Two-sided bounds on the detachment energies of AsH₂⁻

AsH₂⁻ lies in the yz plane, with z pointing from As along the bisector of its two equal bonds. It has As–H = 1.55 Å and ∠HAsH = 91°. Ĥ is the Coulomb Hamiltonian of 8 electrons (28 more are frozen) in 9 orbitals: 8a₁² 4b₂² 9a₁² 4b₁² of Hartree–Fock (RHF) in aug-cc-pVDZ, and the span of their 5 most occupied MP2 natural virtuals. Its rounded integrals define a finite-basis problem, not the continuum one. Energies are in eV, with totals counted from E(RHF) = −2235.320 Eh. The Fock levels are 8a₁ −14.85 (71% on As), 4b₂ −6.85 (61% on H), 9a₁ −4.53 (75% on As), 4b₁ −1.22 (100% on As), 5b₂ 13.07 (61% on As), 5b₁ 13.26, 10a₁ 15.10, 2a₂ 17.83 and 6b₁ 17.84. Percentages are uncertified weights of orbitals on sets of like atoms and, below, of vectors in excitations i → a of the RHF determinant (only the largest are listed).

ψ is the lowest of 1374 ¹A₁ states (in C₂v). Bound the vertical detachment energies I₁ ≤ I₂ ≤ …, counted within each symmetry, to ²B₁, ²A₁ and ²B₂ states of AsH₂ in the same orbitals, with trial spaces of up to n + 1 holes and n particles (1h, 2h1p, …) and sharp floors under higher levels. Bounds are rounded outwards. Widths are taken from the printed bounds; other table entries, intermediate steps and diagnostics use unrounded values.

As exceptions, the intervals for I + ε and comparisons between bounds come from the printed numbers. In the tables, the Ritz value θ₁ is an upper bound, and so is rounded up.

A converged Temple bound fixes ψ's energy at −1.7964. Counted from there, Ritz values θ_j are upper bounds on I_j. Let W be the Gram matrix of their residuals, with W₁₁ = σ₁². Let β_m be level m + 1, rounded down after an untimed diagonalization and proved by a Cholesky factorization, so that I_(m+1) ≥ β_m. If θ_m < β_m, the eigenvalues of the m×m matrix θ_j δ_jk − W_jk/√((β_m − θ_j)(β_m − θ_k)) are lower bounds on I₁ to I_m (Lehmann; Temple for m = 1).

²B₁ has 1524 states, beginning with 91% 4b₁ hole, 63% 4b₂ 4b₁ → 5b₂, 73% 4b₁² → 5b₁ and 56% 9a₁ 4b₁ → 10a₁, and β₁ = 10.97, β₂ = 11.47 and β₃ = 12.47. The bare 4b₁ hole has θ = 1.217 + 1.796, and 27% of its variance is from 2h1p terms; its largest part is 9.1% 4b₂ 9a₁ 4b₁ → 5b₂ 10a₁. At 4h3p, θ₁ = 0.998, θ₂ = 11.014, W₁₁ = 1.409, W₂₂ = 2.057 and |W₁₂| = 0.07555. Temple gives I₁ ≥ 0.998 − 1.409/(10.97 − 0.998) ≈ 0.85. For m = 2 the diagonal is 0.998 − 1.409/10.472 = 0.86 and 11.014 − 2.057/0.456 = 6.50, and the coupling 0.07555/√(10.472×0.456) = 0.0346, so I₁ ≥ 0.86 and I₂ ≥ 6.50.
space | size | ms | θ₁ | σ₁ | I₁ ≥ (m = 1) | I₁ ≥ (m = 2) | I₁ ≥ (m = 3) | I₂ without β₁
1h | 1 | 3 | 3.02 | 7.24 | −3.59 | – | – | –
2h1p | 23 | 7 | 2.21 | 6.23 | −2.23 | – | – | ≤ 12.63
3h2p | 158 | 8 | 1.07 | 2.12 | 0.61 | – | −81.73 | [−12.62, 11.62]
4h3p | 552 | 26 | 1.00 | 1.19 | 0.85 | 0.86 | 0.87 | [9.59, 11.02]
5h4p | 1077 | 150 | 0.9761 | 0.286 | 0.9678 | 0.9681 | 0.9688 | [10.72, 10.98]
6h5p | 1419 | 350 | 0.9751 | 0.0762 | 0.9744 | 0.9745 | 0.9745 | [10.9675, 10.9737]
At 3h2p, m = 3 is 180 times looser than Temple.

²A₁ has 1524 states, beginning with 89% 9a₁ hole, 69% 4b₁² → 10a₁, 38% 8a₁ hole and 86% 9a₁ 4b₁ → 5b₁, and β₁ = 9.59, β₂ = 11.83 and β₃ = 13.26. The bare 9a₁ hole has θ = 4.529 + 1.796, and 35% of its variance is from 2h1p terms; its largest part is 12% 9a₁ 4b₁ → 5b₁. At 3h2p, Temple gives I₁ ≥ 3.958 − 2.337²/(9.59 − 3.958) ≈ 2.98.
space | size | ms | θ₁ | σ₁ | I₁ ≥ (m = 1) | I₁ ≥ (m = 2) | I₁ ≥ (m = 3) | I₃ without β₂
1h | 2 | 4 | 6.33 | 7.91 | −12.84 | – | – | –
2h1p | 22 | 7 | 5.08 | 6.23 | −3.53 | −42.71 | – | ≤ 13.40
3h2p | 160 | 7 | 3.96 | 2.34 | 2.98 | −1.87 | −6.05 | [3.89, 12.35]
4h3p | 550 | 26 | 3.87 | 1.21 | 3.61 | 3.68 | 3.71 | [10.38, 11.89]
5h4p | 1080 | 140 | 3.8429 | 0.266 | 3.8304 | 3.8339 | 3.8352 | [11.61, 11.85]
6h5p | 1416 | 320 | 3.8420 | 0.0937 | 3.8404 | 3.8409 | 3.8410 | [11.8317, 11.8400]
At 4h3p, m = 3 is 1.6 times as tight as Temple. At 3h2p, m = 3 is 10 times looser than Temple.

²B₂ has 1500 states, beginning with 86% 4b₂ hole, 91% 4b₁² → 5b₂, 69% 9a₁² → 5b₂ and 87% 4b₂ 4b₁ → 5b₁, and β₁ = 8.29, β₂ = 12.97 and β₃ = 15.13. The bare 4b₂ hole has θ = 6.853 + 1.796, and 35% of its variance is from 2h1p terms; its largest part is 9.3% 4b₂ 4b₁ → 5b₁. At 3h2p, Temple gives I₁ ≥ 6.045 − 2.511²/(8.29 − 6.045) ≈ 3.23.
space | size | ms | θ₁ | σ₁ | I₁ ≥ (m = 1) | I₁ ≥ (m = 2) | I₁ ≥ (m = 3)
1h | 1 | 2 | 8.65 | 8.05 | – | – | –
2h1p | 19 | 6 | 7.25 | 6.40 | −31.89 | −0.06 | −506
3h2p | 154 | 7 | 6.05 | 2.51 | 3.23 | 4.40 | −0.23
4h3p | 540 | 25 | 5.94 | 1.30 | 5.22 | 5.69 | 5.75
5h4p | 1065 | 140 | 5.9063 | 0.295 | 5.8697 | 5.8939 | 5.8967
6h5p | 1395 | 300 | 5.9052 | 0.107 | 5.9003 | 5.9035 | 5.9039
At 5h4p, m = 3 is 3.8 times as tight as Temple. At 3h2p, m = 3 is 2.2 times looser than Temple.

The best bounds, including those from β, compare with Koopmans' theorem (ε is the Fock level, as rounded) as follows, for the distinct tabulated levels enclosed to within 2 eV:
state | largest part | I | width/I | Koopmans' −ε | I + ε
1 ²B₁ | 91% 4b₁ hole | [0.9745, 0.9751] | 0.062% | 1.22 | [−0.2455, −0.2449]
1 ²A₁ | 89% 9a₁ hole | [3.8410, 3.8420] | 0.026% | 4.53 | [−0.6890, −0.6880]
1 ²B₂ | 86% 4b₂ hole | [5.9039, 5.9052] | 0.022% | 6.85 | [−0.9461, −0.9448]
2 ²B₁ | 63% 4b₂ 4b₁ → 5b₂ | [10.97, 10.9737] | 0.034% | – | –
3 ²A₁ | 38% 8a₁ hole | [11.8317, 11.8400] | 0.070% | – | –